Which orbitals give the best lower bound from a few operators: one Si–Si σ bond of trisilane

Trisilane (H₈Si₃, SMILES [SiH3][SiH2][SiH3], with its heavy atoms numbered from the left). Bond lengths in Å: Si2–Si3 2.31. We keep 2 electrons in 2 localized RHF/cc-pVDZ orbitals, and freeze the other 48. Filled in the mean field: 1 = σ(Si2–Si3). Empty: 2 = σ*(Si2–Si3).

Let a_p and b_p remove an up and a down electron from orbital p, and E_pq = a_p†a_q + b_p†b_q. Then H = Σ h_pq E_pq + ½ Σ (pq|rs) (E_pq E_rs − δ_qr E_ps) is defined by these rounded integrals, with h_pq = h_qp and (pq|rs) = (qp|rs) = (rs|pq). Any others are set to zero. That can drop small repulsion integrals, apart from their mean field, which we add to h. With that and the rounding, this H is only a model of the active space. Energies are in millihartree.
h11 = −1038, h22 = −433
(11|11) = 500, (11|22) = 386, (22|22) = 345
(12|12) = 73

E₀ is the lowest energy of this finite-basis H for N↑ = 1 up and N↓ = 1 down electrons. Write u_p = a_p†a_p and d_p = b_p†b_p for the occupations. ⟨H⟩ is linear in the moments, the expectation values of normal-ordered products, which make up the reduced density matrices (RDMs). As H is real, we can take the state to be real, so that a product and its adjoint have the same moment. We also average every state over exchanging up and down, so that ⟨d1⟩ = ⟨u1⟩ and so on. Minimizing ⟨H⟩ over all values of the moments that meet a chosen set of necessary conditions is a semidefinite program, and gives a lower bound (the variational 2-RDM method, or bootstrap).

The N-representability conditions that we impose are:
- Sum rules: ⟨(N↑ − 1)X⟩ = ⟨(N↓ − 1)X⟩ = 0, where X is 1, a_p†a_q or b_p†b_q.
- Box bounds: a product of occupations has a moment between 0 and 1, and any other moment is within ±0.5.
- ⟨A†A⟩ ≥ 0 for each single operator A that is a product of one or two creators or annihilators.
- The square O†O has ⟨O†O⟩ ≥ 0 for every real combination O of the operators in a chosen basis, so that their moment matrix ⟨A†B⟩ is positive semidefinite. It has a block for each way of changing N↑ and N↓, up to exchanging them: a†a (with b†b and 1), a†b, aa, ba, a†a†, a†b†, a and a†. Complete blocks give the P (pair), Q (hole pair) and G (particle–hole) conditions. With only two electrons, P alone would already be exact.

This H is small enough to diagonalize, so we do that first. To make a trial state, we take the main kets of the exact lowest state, and optimize and round their amplitudes. This trial state, which we don't normalize, gives an upper bound. In its kets, pq creates the singlet pair a_p†b_q† + a_q†b_p†, and pp creates a_p†b_p†.
ψ = 100|11⟩ − 7|22⟩
Its energy is U ≈ −1581.026, and its correlation energy, counted from its first ket, is 5.0. The orbitals hold 1.99 and 0.01 electrons. By the gap we mean U minus the lower bound, and by a gain or loss a rise or fall of the lower bound. We also solve with complete blocks beforehand, and use that bound and E₀ to judge our progress and decide when to stop.

We start with an empty basis. The bound is then −1722.0.

A complete block is the same condition in any orbitals, but a few operators are not, and nor are the box bounds. We add up to 12 operators in these orbitals, and then start again in atom-centred orbitals that span the same space. To set that budget, we made a first run in each set of orbitals, not shown here. Each could go past 12 operators while its gap was still large, but had to stop once it had 24 or more. They added 5 and 4 respectively. We took the smallest number, but at least 12. At each step we look for single operators or small groups that would rule out the current minimizer, and shortlist them, mainly by cheap estimates that use ψ. We try each candidate by solving again, and keep the one that raises the bound most per operator. Those that we show or work through are picked afterwards: the winner, and a sample that favours large gains and violations. Choices are made before rounding, and ties or very near ties are broken arbitrarily. Gains, losses and computed bounds follow from the rounded gaps, so a very small gain or loss shows as zero. Moments, matrix entries, weights and other diagnostics are each rounded from unrounded values, so they can disagree in the last digits, or show as zero when small. Numbers are computed in floating point unless they are called proved. Proved bounds are rounded outwards, and the windows between them come from the printed numbers, as do percentages. By the minimizer we mean the optimal moments, taken near their analytic centre if they aren't unique.

The dual solution is a certificate: it writes ⟨H⟩ as the bound plus nonnegative terms, such as weighted squares. A term's slack is its value in ψ, so the slacks add up to the gap and show where the bound, or ψ, falls short. In a tight certificate, an operator's square can therefore have a large weight only if the operator nearly annihilates ψ. A certificate's split into squares isn't unique, so squares that we quote in different places can come from different splits.

Step 1. The gap is 141.0. We try 12 candidates, and show 7.
Terms with most slack, taking at most one from each block: 146(0.5 + ⟨a1†b2†b1a2⟩) has 73; 146(0.5 + ⟨a1†b1†b2a2⟩) has 63.
(a) The minimizer has ⟨a1†b2†b1a2⟩ = −0.5 (0.00 in ψ; coefficient 146 in ⟨H⟩, counting every term with this moment), ⟨u1⟩ = 1, ⟨u2⟩ = 0, ⟨u1u2⟩ = 0 and ⟨a1†b1†b2a2⟩ = −0.5. For O = b1†b2 + 0.9 a1†a2 + 0.3 a2†a1,
⟨O†O⟩ = 1.81[⟨u2⟩ − ⟨u1u2⟩] + 0.09[⟨u1⟩ − ⟨u1u2⟩] + 1.8⟨a1†b2†b1a2⟩ + 0.6⟨a1†b1†b2a2⟩ = 0.00 + 0.09 − 0.90 − 0.30 = −1.11, against 0.06 in ψ.
Adding a1†a2, a2†a1 and b1†b2 would constrain ⟨a1†b2†b1a2⟩ and ⟨a1†b1†b2a2⟩, whose box-bound terms have slack 73 + 63 = 136. They gain 140.6.
(b) The minimizer has ⟨u1d1⟩ = 1 and ⟨u2d2⟩ = 0. For O = a1†b1† + 0.4 a2†b2†,
⟨O†O⟩ = [1 − 2⟨u1⟩ + ⟨u1d1⟩] + 0.16[1 − 2⟨u2⟩ + ⟨u2d2⟩] + 0.8⟨a1†b1†b2a2⟩ = 0.00 + 0.16 − 0.40 = −0.24, against 0.11 in ψ.
Adding a1†b1† and a2†b2† would constrain ⟨a1†b1†b2a2⟩, whose box-bound term has slack 63. They gain 68.0.
Gains from other candidates: a1†a2 and b1†b2 → 73.0; a1†a2, b1†b2 and b2†b1 → 140.6; a1†b1 and a2†b2 → 73.0; b1a1 and b2a2 → 68.0; a1†b2† and a2†b1† → 73.0.
We keep a1†a2, a2†a1 and b1†b2. To see why b1†b2 and a2†a1 go together, note that b1†b2|22⟩ = a2†a1|11⟩. These kets have amplitudes −7 and 100 in ψ, so they cancel in b1†b2 + 0.07 a2†a1. Its square averages to 0 in ψ, against 0.0049 for b1†b2 alone. The new certificate has a2†a1 in the square of b1†b2 + 0.07 a1†a2 + 0.07 a2†a1, with weight 982, and its cross terms with a2†a1 supply all of the coefficient 146 of ⟨a1†b1†b2a2⟩ in ⟨H⟩.

In tables, O combines the new operators, and perhaps some already in the basis, so that its square has a negative average at the minimizer.

Step 2. The gap is 0.401. We try 4 candidates.
Terms with most slack: 18⟨u2d2⟩ has 0.09; the square of a1†b2 with weight 18 has 0.09.
add | O | ⟨O†O⟩ | in ψ | gain
b2†b1 | a1†a2 + b1†b2 + 0.07 a2†a1 + 0.07 b2†b1 | −0.00073 | 0 | 0.030
a1†b2, a2†b1 | a1†b2 − 0.1 a2†b1 | −0.0049 | 0.00090 | 0.374
b1a1, b2a2 | b2a2 + 0.1 b1a1 | −0.0049 | 0.00090 | 0.374
a1†b1†, a2†b2† | a1†b1† + 0.1 a2†b2† | −0.0049 | 0.00090 | 0.374
We keep a1†b2 and a2†b1. Note that a1†b2|22⟩ = −a2†b1|11⟩. These kets have amplitudes −7 and 100 in ψ, so they cancel in a1†b2 − 0.07 a2†b1. Its square averages to 0 in ψ, against 0.0049 for a1†b2 alone. The new certificate has a2†b1 in the square of a1†b2 − 0.07 a2†b1, with weight 73.

With 5 operators added, the bound is −1581.053 and the gap is 0.027. We stop here, because little is left to gain in this way.

For a proof in whole numbers, we take the conditions that we chose, and leave out operators or split blocks wherever that loses little. We then search for whole numbers near their sum-of-squares certificate for 40⟨H⟩, by lattice reduction and simulated annealing, having found nothing good enough for 20⟨H⟩. Each Gram matrix Z below is given by its lower triangle. It is positive semidefinite, since in Gaussian elimination every pivot is positive, and so Σ Z_AB ⟨A†B⟩ ≥ 0.

b1†b2: 36686
a1†a2: 2920 267
a2†a1: 2548 202 177
Pivots: 36686, 35, 0.01

a1†b2: 5450
a2†b1: −372 26
Pivots: 5450, 0.61

Sum rules: (N↑ − 1)(−63243 + 41999 u1 + 20000 d1 + 13800 d2)
Subtract the averages of all these from 40⟨H⟩. For example, these coefficients of 40⟨H⟩ split as follows:
⟨u1⟩: −83040 = 177 (a†a) + 26 (a†b) − 83243 (sum rules)
⟨u2⟩: −34640 = 36953 (a†a) + 5450 (a†b) − 77043 (sum rules)
⟨u1u2⟩: 25040 = −37130 (a†a) + 41999 (sum rules) + 20171 (remainder)
⟨u1d1⟩: 20000 = 20000 (sum rules)
⟨u1d2⟩: 30880 = −5476 (a†b) + 33800 (sum rules) + 2556 (remainder)
⟨a1†b2†b1a2⟩: 5840 = 5840 (a†a)
⟨a1†b1†b2a2⟩: 5840 = 5096 (a†a) + 744 (a†b)
⟨u2d2⟩: 13800 = 13800 (sum rules)
The remainder is −63243 + 20171⟨u1u2⟩ + 2556⟨u1d2⟩, which by the box bounds is at least −63243.
So E₀ ≥ −63243/40. The computed bound was −1581.053, so this shorter proof gives up 0.022.

With the trial state, we have proved −1581.075 ≤ E₀ ≤ −1581.025, a window of 0.050, or 1.0% of ψ's correlation energy. Our earlier diagonalization gave E₀ ≈ −1581.027, so the lower bound is off by 0.048 and the upper by 0.002.

Now take atom-centred orbitals. In terms of the first set of orbitals χ, they are:
1 = sp(Si2→Si3) ≈ 0.71χ1 + 0.70χ2
2 = sp(Si3→Si2) ≈ 0.70χ1 − 0.71χ2
The integrals are rounded afresh, so E₀ may change a little:
h11 = −739, h22 = −731, h12 = −302
(11|11) = 479, (11|22) = 331, (22|22) = 476
(12|12) = 18
(11|12) = 39, (22|12) = 39

As before, we first diagonalize H, solve with complete blocks, and make a trial state:
ψ = 50|12⟩ + 44|11⟩ + 43|22⟩
Its energy is U ≈ −1578.858, and its correlation energy, counted from the determinant of its most occupied natural orbitals, is 5.1. The orbitals hold 1.01 and 0.99 electrons.

With the same starting basis, the bound is −1701.0.

Step 1. The gap is 122.1. We try 22 candidates, and show 8.
Terms with most slack: 36(0.5 + ⟨a1†b2†b1a2⟩) has 28; 36(0.5 + ⟨a1†b1†b2a2⟩) has 26; 38⟨u2d2⟩ has 8.
The off-diagonal moments that lower the minimizer's energy most, relative to ψ, are ⟨a1†b2†b1a2⟩ = −0.5 (0.28 in ψ; coefficient 36 in ⟨H⟩), ⟨a1†b1†b2a2⟩ = −0.5 (0.22 in ψ; coefficient 36 in ⟨H⟩) and ⟨a1†a2⟩ = 0.5 (0.495 in ψ; coefficient −1208 in ⟨H⟩).
add | O | ⟨O†O⟩ | in ψ | gain
1, a1†a2, b1†b2 | a1†a2 + b1†b2 − 0.7 | −0.91 | 0.66 | 18.0
1, a2†a1, b1†b2 | a2†a1 + b1†b2 − 0.7 | −0.91 | 0.53 | 18.0
a1†b1, a1†b2 | a1†b2 − 0.4 a1†b1 | −0.12 | 0.060 | 0.0
a1†b1, a1†b2, a2†b1 | a1†b2 − a2†b1 − 0.4 a1†b1 | −1.3 | 0.51 | 93.8
b1a1, b2a1, b2a2 | b1a1 + b2a2 − 0.4 b2a1 | −1.3 | 0.51 | 93.8
b1a1, b1a2, b2a2 | b1a1 + b2a2 − 0.4 b1a2 | −1.3 | 0.51 | 93.8
b1a1, b2a2 | b1a1 + b2a2 | −1.0 | 0.86 | 18.0
a1†b1†, a2†b2† | a1†b1† + a2†b2† | −1.0 | 0.86 | 18.0
We keep a1†b1, a1†b2 and a2†b1. The operator a1†b1 + a2†b1 puts an electron into the bonding combination of sp(Si2→Si3) and sp(Si3→Si2), φ1 + φ2 (where φ_p is orbital p), which already holds 1.00 up electrons. So its square averages to only 0.0041 in ψ, against 0.28 for a1†b1 alone. The new certificate has a1†b1 in the square of a1†b1 − 0.58 a1†b2 + 0.58 a2†b1, with weight 900, and its cross terms with a1†b1 supply −1052 of the coefficient −1208 of ⟨a1†a2⟩ in ⟨H⟩.

Step 2. The gap is 28.31. We try 13 candidates, and show 8.
(a) The minimizer has ⟨a1†b2†b1a2⟩ = −0.5 (0.28 in ψ; coefficient 36 in ⟨H⟩), ⟨u1⟩ = 0.50, ⟨u2⟩ = 0.50, ⟨u1d1⟩ = 0.22, ⟨u1d2⟩ = 0.29, ⟨u2d2⟩ = 0.21, ⟨a1†a2⟩ = 0.49, ⟨d1a1†a2⟩ = 0.25 and ⟨d2a1†a2⟩ = 0.24. For O = a1†b1 − a2†b2 + 0.8 a2†b1,
⟨O†O⟩ = [⟨u1⟩ − ⟨u1d1⟩] + [⟨u2⟩ − ⟨u2d2⟩] + 0.64[⟨u1⟩ − ⟨u1d2⟩] + 2⟨a1†b2†b1a2⟩ − 1.6⟨d1a1†a2⟩ − 1.6[⟨a1†a2⟩ − ⟨d2a1†a2⟩] = 0.28 + 0.29 + 0.13 − 1.00 − 0.40 − 0.40 = −1.10, against 0.48 in ψ.
Adding a2†b2 would constrain ⟨a1†b2†b1a2⟩, whose box-bound term has slack 28.2. It gains 28.31.
(b) For O = a1†b2† + a2†b1† + 0.8 a2†b2†,
⟨O†O⟩ = 2[1 − ⟨u1⟩ − ⟨u2⟩ + ⟨u1d2⟩] + 0.64[1 − 2⟨u2⟩ + ⟨u2d2⟩] + 2⟨a1†b2†b1a2⟩ + 3.2[⟨d2a1†a2⟩ − ⟨a1†a2⟩] = 0.58 + 0.13 − 1.00 − 0.80 = −1.09, against 0.48 in ψ.
Adding a1†b2†, a2†b1† and a2†b2† would constrain ⟨a1†b2†b1a2⟩, whose box-bound term has slack 28.2. They gain 28.31.
Gains from other candidates: the constant, a1†a2 and b1†b2 → 17.46; u1, a1†a2 and b1†b2 → 24.07; b1a1, b2a1 and b1a2 → 28.31; b2a1 and b1a2 → 7.53; a1†b1†, a1†b2† and a2†b1† → 28.31; a1†b2† and a2†b1† → 7.53.
We keep a2†b2, which flips the spin in sp(Si3→Si2). The operator a2†b2 − a2†b1 takes an electron from the antibonding combination of sp(Si3→Si2) and sp(Si2→Si3), φ2 − φ1, which holds only 0.005 down electrons. So its square averages to only 0.0041 in ψ, against 0.28 for a2†b2 alone. The new certificate has a2†b2 in the square of a2†b2 + 0.6 a1†b2 − 0.6 a2†b1 − 0.04 a1†b1, with weight 440, and its cross terms with a2†b2 supply −526 of the coefficient −1208 of ⟨a1†a2⟩ in ⟨H⟩.

With 4 operators added, the bound is −1578.858 and the gap is 0.000. We stop here, because little is left to gain in this way.

For a proof in whole numbers, we take the conditions that we chose, and leave out operators or split blocks wherever that loses little. We then search for whole numbers near their sum-of-squares certificate for 40⟨H⟩, by lattice reduction and simulated annealing, having found nothing good enough for 20⟨H⟩. Each Gram matrix Z below is given by its lower triangle. It is positive semidefinite, since in Gaussian elimination every pivot is positive, and so Σ Z_AB ⟨A†B⟩ ≥ 0.

a1†b2: 23715
a2†b1: −720 23195
a2†b2: 10593 −10514 17606
a1†b1: −10447 10526 −720 17584
Pivots: 23715, 23173, 8391, 2.2

Sum rules: (N↑ − 1)(−63155 − 2776 u1 + 36744 d1 + 6398 b1†b2 + 36646 d2)
Subtract the averages of all these from 40⟨H⟩. For example, these coefficients of 40⟨H⟩ split as follows:
⟨a1†a2⟩: −48320 = −41922 (a†b) − 6398 (sum rules)
⟨d1a1†a2⟩: 6240 = −158 (a†b) + 6398 (sum rules)
⟨a1†b2†b1a2⟩: 1440 = 1440 (a†b)
⟨a1†b1†b2a2⟩: 1440 = 1440 (a†b)
⟨d2a1†a2⟩: 6240 = −158 (a†b) + 6398 (sum rules)
The remainder is −63155 + 27816⟨u1u2⟩, which by the box bounds is at least −63155.
So E₀ ≥ −63155/40. The computed bound was −1578.858, so this shorter proof gives up 0.017.

With the trial state, we have proved −1578.875 ≤ E₀ ≤ −1578.857, a window of 0.018, or 0.35% of ψ's correlation energy. Our earlier diagonalization gave E₀ ≈ −1578.858, so the lower bound is off by 0.017 and the upper by 0.001.

Each set of orbitals has its own trial state, and complete blocks would leave them gaps of 0.001 and 0.000. So to compare them, we give how far each gap is above that:
operators added, at most | localized orbitals | atom-centred orbitals
0 | 141.0 | 122.1
1 | 141.0 | 122.1
2 | 141.0 | 122.1
3 | 0.400 | 28.31
4 | 0.400 | 0.000
5 | 0.026 | 0.000
The search in atom-centred orbitals stopped at 4 operators, so its column can't improve beyond that.